Exactly solvable pieces for the mixed-spin (1/2, 5/2) Heisenberg model on a partly diamond-decorated hyperhoneycomb lattice, J = (1, 3/4, 1/2)

Spins 1/2 (A sites) and 5/2 (B sites) sit on the infinite hyperhoneycomb lattice with each bond of one kind replaced by a bonded pair of sites, each joined to both its ends. Its 3D cell has eight sites (A1 to A4, B1 to B4), and A2(0,1,0) is A2 shifted by (0,1,0) cells. Each cell's 14 bonds form three symmetry classes:
class 1, J₁ = 1: A1–B3, A1–B4, A2–B1, A2–B2, A3–B1, A3–B2, A4–B3, A4–B4 (making squares)
class 2, J₂ = 3/4: B1–B2, B3–B4 (making dimers)
class 3, J₃ = 1/2: A1–A2, A1–A2(0,1,0), A3–A4(0,0,−1), A3–A4(1,0,−1) (original bonds, making chains)
H = Σ J Sᵢ·Sⱼ counts each bond once, with ħ = 1. Bound the ground-state energy per site, e.

Decimal bounds are rounded outwards (lower ones down, upper ones up). Gaps and percentages come from the printed numbers.

Let cₖ be the mean of ⟨S·S⟩ over class k. The classes have 1, 1/4 and 1/2 bonds per site, so e = c₁ + (3/16)c₂ + (1/4)c₃. An operator inequality on a small piece, averaged over its symmetry copies, constrains c₁, c₂ and c₃ in any state. Minimizing e under such constraints gives a lower bound. A piece's sites are numbered as listed, and a sum of spins shares its letter with its quantum number.

Single bonds allow −7/4 ≤ c₁ ≤ 5/4 for spins 1/2 and 5/2, −35/4 ≤ c₂ ≤ 25/4 for spins 5/2 and 5/2 and −3/4 ≤ c₃ ≤ 1/4 for spins 1/2 and 1/2, so e ≥ −229/64, with the optimum c = (−7/4, −35/4, −3/4).

Stars.
(a) On the two-arm star {A1, B3, B4}, K = S₂+S₃ and T = S₁+K give S₁·K = (1/2)T(T+1) − (1/2)K(K+1) − 3/8, with minimum −3 at (K, T) = (5, 9/2) (next −5/2 at (4, 7/2), then −2 at (3, 5/2)). Its two bonds of class 1 give 2c₁ ≥ −3, which the last optimum's −7/2 violates.
(b) On the three-arm star {A1, A2, B3, B4}, K = S₂+S₃+S₄ and T = S₁+K give S₁·K = (1/2)T(T+1) − (1/2)K(K+1) − 3/8, with minimum −13/4 at (K, T) = (11/2, 5) (next −11/4 at (9/2, 4), then −9/4 at (7/2, 3)). Its bonds 1–3, 1–4 (class 1) and 1–2 (class 3) give 2c₁ + c₃ ≥ −13/4, which the last optimum's −17/4 violates.
(c) On the three-arm star {B1, A2, A3, B2}, K = S₂+S₃+S₄ and T = S₁+K give S₁·K = (1/2)T(T+1) − (1/2)K(K+1) − 35/8, with minimum −45/4 at (K, T) = (7/2, 1) (next −37/4 at (7/2, 2), then −35/4 at (5/2, 0)). Its bonds 1–2, 1–3 (class 1) and 1–4 (class 2) give 2c₁ + c₂ ≥ −45/4, which the last optimum's −49/4 violates.
By (a), (b) and (c), e = (1/16)(2c₁) + (1/4)(2c₁ + c₃) + (3/16)(2c₁ + c₂) ≥ −3/16 − 13/16 − 135/64 = −199/64, now at c = (−3/2, −33/4, −1/4).

Simplices.
(d) On the triangle {A3, B1, B2}, T = S₁+S₂+S₃ gives S₁·S₂ + S₁·S₃ + S₂·S₃ = (1/2)T(T+1) − 73/8, with minimum −35/4 at T = 1/2 (next −29/4 at 3/2, then −19/4 at 5/2). Its bonds 1–2, 1–3 (class 1) and 2–3 (class 2) give 2c₁ + c₂ ≥ −35/4, which the last optimum's −45/4 violates.
By (a), (b) and (d), e = (1/16)(2c₁) + (1/4)(2c₁ + c₃) + (3/16)(2c₁ + c₂) ≥ −3/16 − 13/16 − 105/64 = −169/64, now at c = (−3/2, −23/4, −1/4).

Complete multipartite pieces gain nothing, as c = (−3/2, −23/4, −1/4) still satisfies the one inequality kept for these pieces: 4c₁ ≥ −6, from equal weights on the square {A1, A4, B3, B4} (opposite corners first).

Pieces with weighted inner bonds.
(e) On the triangle {A1, B3, B4}, K = S₂+S₃ and T = S₁+K give 4S₁·K + S₂·S₃ = 2T(T+1) − (3/2)K(K+1) − 41/4, with minimum −47/4 at (K, T) = (1, 1/2) and (2, 3/2) (next −43/4 at (3, 5/2), then −35/4 at (0, 1/2) and (4, 7/2)). Its bonds 1–2, 1–3 (class 1) and 2–3 (class 2), counted with their weights, give 8c₁ + c₂ ≥ −47/4, which the last optimum's −71/4 violates.
(f) On the tailed triangle {A1, A2, B3, B4}, K = S₃+S₄, L = S₂+K and T = S₁+L give 2S₁·L + S₃·S₄ = T(T+1) − L(L+1) + (1/2)K(K+1) − 19/2, with minimum −41/4 at (K, L, T) = (0, 1/2, 0) and (1, 3/2, 1) (next −37/4 at (1, 1/2, 0) and (2, 5/2, 2)). Its bonds 1–3, 1–4 (class 1), 3–4 (class 2) and 1–2 (class 3), counted with their weights, give 4c₁ + c₂ + 2c₃ ≥ −41/4, which the last optimum's −49/4 violates.
By (e) and (f), e = (1/16)(8c₁ + c₂) + (1/8)(4c₁ + c₂ + 2c₃) ≥ −47/64 − 41/32 = −129/64, now at c = (−1/2, −31/4, −1/4).

Trial states give upper bounds.
Point the spins in a plane, with A1 at 0°, A2 at 180°, A3 at 180°, A4 at 0°, B1 at 75°, B2 at 285°, B3 at 105°, B4 at 255° in every cell. Then c₁ = (5/4)cos 105°, c₂ = (25/4)cos 150° and c₃ = (1/4)cos 180°, so e ≤ −1.4008.
Or isolate the braced squares {A1, A4, B3, B4} and {A2, A3, B1, B2}, repeated in every cell. Rotation-averaged ground states make all other bonds vanish. On {A1, A4, B3, B4}, K = S₁+S₂, L = S₃+S₄ and T = K+L give K·L + (3/4)S₃·S₄ = (1/2)T(T+1) − (1/8)L(L+1) − (1/2)K(K+1) − 105/16, with minimum −125/16 at (K, L, T) = (1, 1, 0). So e ≤ (−2 × 125/16)/8 = −125/64 < −1.9531.

Each row keeps the pieces above it, except in the last column. Gaps run from the exact fractions above to the −125/64 of the product of pieces, relative to its magnitude.
pieces added | inequalities kept for these pieces (the strongest for each left side) | e ≥ | gap | e ≥ from these and single bonds
single bonds | 6 | −3.5782 | 83% | −3.5782
stars | 7 | −3.1094 | 59% | −3.1094
simplices | 1 | −2.6407 | 35% | −2.9219
complete multipartite pieces | 1 | −2.6407 | 35% | −3.3282
pieces with weighted inner bonds | 37 | −2.0157 | 3.2% | −2.0157
The last column also rests on:
  for simplices, e = (5/8)c₁ + (1/4)c₃ + (3/16)(2c₁ + c₂) ≥ −35/32 − 3/16 − 105/64 = −187/64
  for complete multipartite pieces, e = (3/16)c₂ + (1/4)c₃ + (1/4)(4c₁) ≥ −105/64 − 3/16 − 3/2 = −213/64
Of the inequalities kept in all rows together, 39 aren't printed above, as no bound in the table needs them.

So −2.0157 ≤ e ≤ −1.9531. The product of pieces, with c = (−1/2, −31/4, 0), leaves slack 0 in (e) and 1/2 in (f). Multiplied by 1/16 and 1/8, that is 0% and 100% of the gap of 1/16. With e ≤ −125/64, single bonds and the lettered inequalities force −0.875 ≤ c₁ ≤ −0.333; −8.084 ≤ c₂ ≤ −4.750; c₃ ≤ 0.000.